A donor in a parabolic well and a perpendicular magnetic field

The confinement has ω_z = 0.25, and B = 0.5 lies along z. In effective atomic units and without spin, H = ½(p + A)² + 0.03125z² − 1/r, with A = (−0.25y, 0.25x, 0). Enclose E, the lowest level with L_z = m = 0 and even parity under z → −z, in the 3D continuum.

Bounds, including intermediate ones, are rounded outwards (lower ones down, upper ones up), and each ε up to which W ≥ 0 is proved is rounded down. Gaps and percentages come from the printed numbers.

In this sector H = H₀ − 1/r with H₀ = ½p² + 0.03125ρ² + 0.03125z², where ρ² = x² + y². Its transverse frequency is 0.25. Its spectrum in the sector starts at E₀ = 0.25 + 0.5·0.25 = 0.375.

Dropping the harmonic terms leaves the Coulomb level n = 1, so E ≥ −1/2. By the diamagnetic inequality, 0.475(p + A)² − 1/r ≥ −0.5/0.95. The rest of H is at least 0.0404, so E ≥ −0.4860. Giving 0.45p² to the attraction puts its level n = 1 at −0.5/0.9. Then H₀ − 0.45p² starts at 0.375·√0.1 ≥ 0.1185. Together, E ≥ −0.4371. From above, the trial function e^(−λr) with nℓ = 1s has ⟨H⟩ = 0.5λ² − λ + 0.09375/λ², and λ = 1.1 gives E ≤ −0.4175.

To prove E ≥ ε, show that H − ε has no negative eigenvalue. For a share t of the kinetic energy, write H − ε = [t(p² + λ²)/2 − 1/r] + W. The bracket is diagonal in the Sturmians, which are Coulomb functions with the common exponent λ and ⟨1/r⟩ = 1. Its entries are tλn − 1, with n = radial nodes + ℓ + 1, so only the first few are negative. If W ≥ 0, then W ≥ WP(PWP)⁻¹PW for any projector P (Aronszajn), and with P on a few Sturmians that leaves a finite matrix. For one function φ, with w = ⟨s, Wφ⟩ on each Sturmian s, the determinant changes sign, so that one negative eigenvalue is lifted, if ⟨φ, Wφ⟩ + Σw²/(tλn − 1) < 0. Sturmians left out of a table have w = 0.

Take t = 0.7308, λ = 1.3 and ε = −0.4231. Then H₀ − 0.3654p² starts at 0.375·√0.2692 ≥ 0.19456. That is at least ε + tλ²/2 = 0.194426, so W ≥ 0. For the single Sturmian φ with nℓ = 1s,
  Wφ = [0.34996/r − 0.4219 + 0.03125ρ² + 0.03125z²]φ.
The table has each operator's element between s and φ at λ = 1. By scaling, w is their sum with the weights −0.4219/1.3 ≈ −0.324538, 0.03125/1.3³ ≈ 0.0142239 and 0.03125/1.3³ ≈ 0.0142239, plus 0.34996 for s = φ.
s (nℓ) | overlap | ρ² | z² | w | tλn − 1 | w²/(tλn − 1)
1s | 1 | 2 | 1 | 0.068094 | −0.04996 | −0.092810
2s | −√2/2 | −3√2 | −3√2/2 | 0.13896 | 0.90008 | 0.021454
3s | 0 | 2√3 | √3 | 0.073910 | 1.85012 | 0.0029526
3d | 0 | −√6 | √6 | 0 | 1.85012 | 0
4s | 0 | −1 | −1/2 | −0.021336 | 2.80016 | 1.63e-4
4d | 0 | 1 | −1 | 0 | 2.80016 | 0
The last column and ⟨φ, Wφ⟩ = 0.068094 add up to −1.5e-4 < 0. That lifts the bracket's only negative entry, so E ≥ −0.4231.

Now P takes all Sturmians with n ≤ N. The upper bound is Rayleigh–Ritz's in the same shells, with its own λ, and both are checked in interval arithmetic.
N | functions | λ | t | lower | upper | gap/binding | seconds, given λ
1 | 1 | 1.3 | 0.7308 | −0.42301 | −0.4175 | 0.0069 | 0.01
2 | 2 | 1.6 | 0.531 | −0.42289 | −0.42194 | 0.0012 | 0.02
3 | 4 | 1.9 | 0.3957 | −0.422779 | −0.42257 | 2.6e-4 | 0.02
5 | 9 | 1.5 | 0.5893 | −0.4227074 | −0.4227007 | 8.4e-6 | 0.02
7 | 16 | 1.5 | 0.5893 | −0.42270633 | −0.42270586 | 5.9e-7 | 0.02
The binding energy obeys 0.79770586 ≤ E₀ − E ≤ 0.79770633, and relative gaps use its lower end. The earlier lower bounds fall short of the best upper one by 9.7% (free atom), 7.9% (diamagnetic inequality), 1.8% (shared kinetic energy) and 0.049% (one-function projection). For a host like InP (mass 0.08, permittivity 12.5) the energy unit is 13.9 meV, so this level lies about 11.1 meV below E₀ at 4.81 T.

Perturbation theory from −1/2 adds 0.09375 at first order, and −0.03149 (ℓ = 0) at second order. Its total, −0.4377, is below the best lower bound by 1.9% of the binding energy.

At N = 3 and λ = 1.9, a small t leaves more Sturmians with tλn < 1, and a large t makes W ≥ 0 fail sooner:
t | 1/(tλ) | W ≥ 0 is proved up to ε = | lower
0.04 | 13.2 | 0.2952 | none found
0.1 | 5.26 | 0.1752 | none found
0.2 | 2.63 | −0.0256 | −0.4264
0.3957 | 1.33 | −0.42273 | −0.422779
0.69 | 0.763 | −1.0367 | −1.037

The best Ritz function's moments (uncertified), with the first trial's in brackets, are ⟨1/r⟩ ≈ 1.11 (1.10), ⟨ρ²⟩ ≈ 1.44 (1.65) and ⟨z²⟩ ≈ 0.718 (0.826). The weights of ℓ = 0 and 2 are 1.0000 and <1e-12.

Other levels, bounded the same way:
sector | level | lower | upper | level − E ≥ | ≤
m = 0, odd in z | 1 | 0.20666 | 0.20667 | 0.62936 | 0.62938
m = −1, even in z | 1 | −0.04334 | −0.04333 | 0.37936 | 0.37938
m = −1, odd in z | 1 | 0.30734 | 0.30735 | 0.73004 | 0.73006

Varying a factor on the confining frequencies:
factor | E₀ | binding at least | at most
0.3 | 0.2875 | 0.73228 | 0.73229
0.7 | 0.3375 | 0.77211 | 0.77212
1 | 0.375 | 0.79770 | 0.79771
1.4 | 0.425 | 0.82738 | 0.82741